Nucleation of superconductivity in a film in a stepped magnetic field

The linearized Ginzburg–Landau operator H = −∂²/∂x² + (−i∂/∂y − A(x))² + V(x) acts in the continuum strip, with ∂ψ/∂x = ½ψ at x = 0 and ∂ψ/∂x = −½ψ at x = 2.5. The field B = A′ is 0.5 for 0 < x < 1 and 2 for 1 < x < 2.5, and A(0) = 0. V is 0.5 for 1 < x < 2.5, and otherwise 0. Enclose E, the bottom of the spectrum.

Bounds are rounded outwards (lower ones down, upper ones up), and the least values of G and the parabolas' minima are rounded down. Gaps come from the printed numbers.

Here A = ½x and 2x − 1.5 in turn. For ψ = e^(iky)f(x), the potential for f is (A − k)² + V, with lowest level E(k).

From above, take f = 25 − 4x² on 0 < x < 2.5.
x | ∫f² | ∫f′² | ∫Af² | ∫A²f²
0 to 1 | 8423/15 | 64/3 | 1591/12 | 3583/84
1 to 2.5 | 1359/5 | 312 | 7281/20 | 41301/70
The best k is ⟨A⟩ ≈ 0.5960, with energy 0.4000 + 0.7592 − 0.3552 + 0.5381 (the last from V and the boundary), so E ≤ 1.343.

At k = 0.5, for any continuous F, expanding ∫(f′ + Ff)² ≥ 0 bounds E(k) by the least of G = F′ − F² + (A − 0.5)² + V.
x | F | G | least
0 to 0.25 | −0.5 + 1.04x | 1.04 + 0.54x − 0.8316x² | 1.040
0.25 to 0.5 | −0.48 + 0.96x | 0.9796 + 0.4216x − 0.6716x² | 1.022
0.5 to 0.75 | −0.54 + 1.08x | 1.0384 + 0.6664x − 0.9164x² | 1.022
0.75 to 1 | −0.78 + 1.4x | 1.0416 + 1.684x − 1.71x² | 1.015
1 to 1.25 | −0.42 + 1.04x | 5.3636 − 7.1264x + 2.9184x² | 1.013
1.25 to 1.5 | −0.42 + 1.04x | 5.3636 − 7.1264x + 2.9184x² | 1.015
1.5 to 1.75 | −0.12 + 0.84x | 5.3256 − 7.7984x + 3.2944x² | 1.040
1.75 to 2 | 1.14 + 0.12x | 3.3204 − 8.2736x + 3.9856x² | 1.047
2 to 2.25 | 4.5 − 1.56x | −17.31 + 6.04x + 1.5664x² | 1.035
2.25 to 2.5 | 11.61 − 4.72x | −135.0121 + 101.5984x − 18.2784x² | 1.049
The boundary terms have the right sign, as F(0) = −0.5 ≥ −0.5 and F(2.5) = −0.19 ≤ 0.5, so E(0.5) ≥ 1.013, against an uncertified estimate of 1.149.

A ranges from 0 to 3.5, and beyond those k the potential only rises. In between, E(k) − k² is a minimum of functions linear in k, so it's concave and lies above its chords. Fine step potentials bound E(k) at each node:
k | E(k) ≥ | parabola below E back to the last node (rounded) | its minimum
0 | 1.333 | – | –
0.4 | 1.153 | k² − 0.8500k + 1.3330 | 1.153 at 0.4
0.6 | 1.158 | k² − 0.9750k + 1.3830 | 1.145 at 0.49
0.8 | 1.217 | k² − 1.1050k + 1.4610 | 1.158 at 0.6
1.5 | 1.668 | k² − 1.6557k + 1.9016 | 1.216 at 0.83
3.5 | 3.186 | k² − 4.2410k + 5.7795 | 1.282 at 2.12
The weakest stretch, 0.4 to 0.6, gives E ≥ 1.145.

Finite elements at k = 0.483 give E ≤ 1.148430. Adding nodes where the bound is weakest, with each E(k) bounded to five places:
nodes | weakest k | lower | gap/max abs(B) | seconds
2 | 1.49 | −0.9 | 1.0 | 0.05
4 | 0.77 | 1.130 | 0.0092 | 0.08
7 | 0.47 | 1.14814 | 1.5e-4 | 0.1
9 | 0.48 | 1.148343 | 4.4e-5 | 0.2
With 9 nodes, the parabolas stay above the unrounded upper bound outside [0.47, 0.51], so any minimizing k lies there.

At k = 0.483, ⟨x⟩ ≈ 0.71, ⟨(A − k)²⟩ ≈ 0.262 and E″ ≈ 1.5, and the regions hold 0.7464 and 0.2536 of the state (uncertified).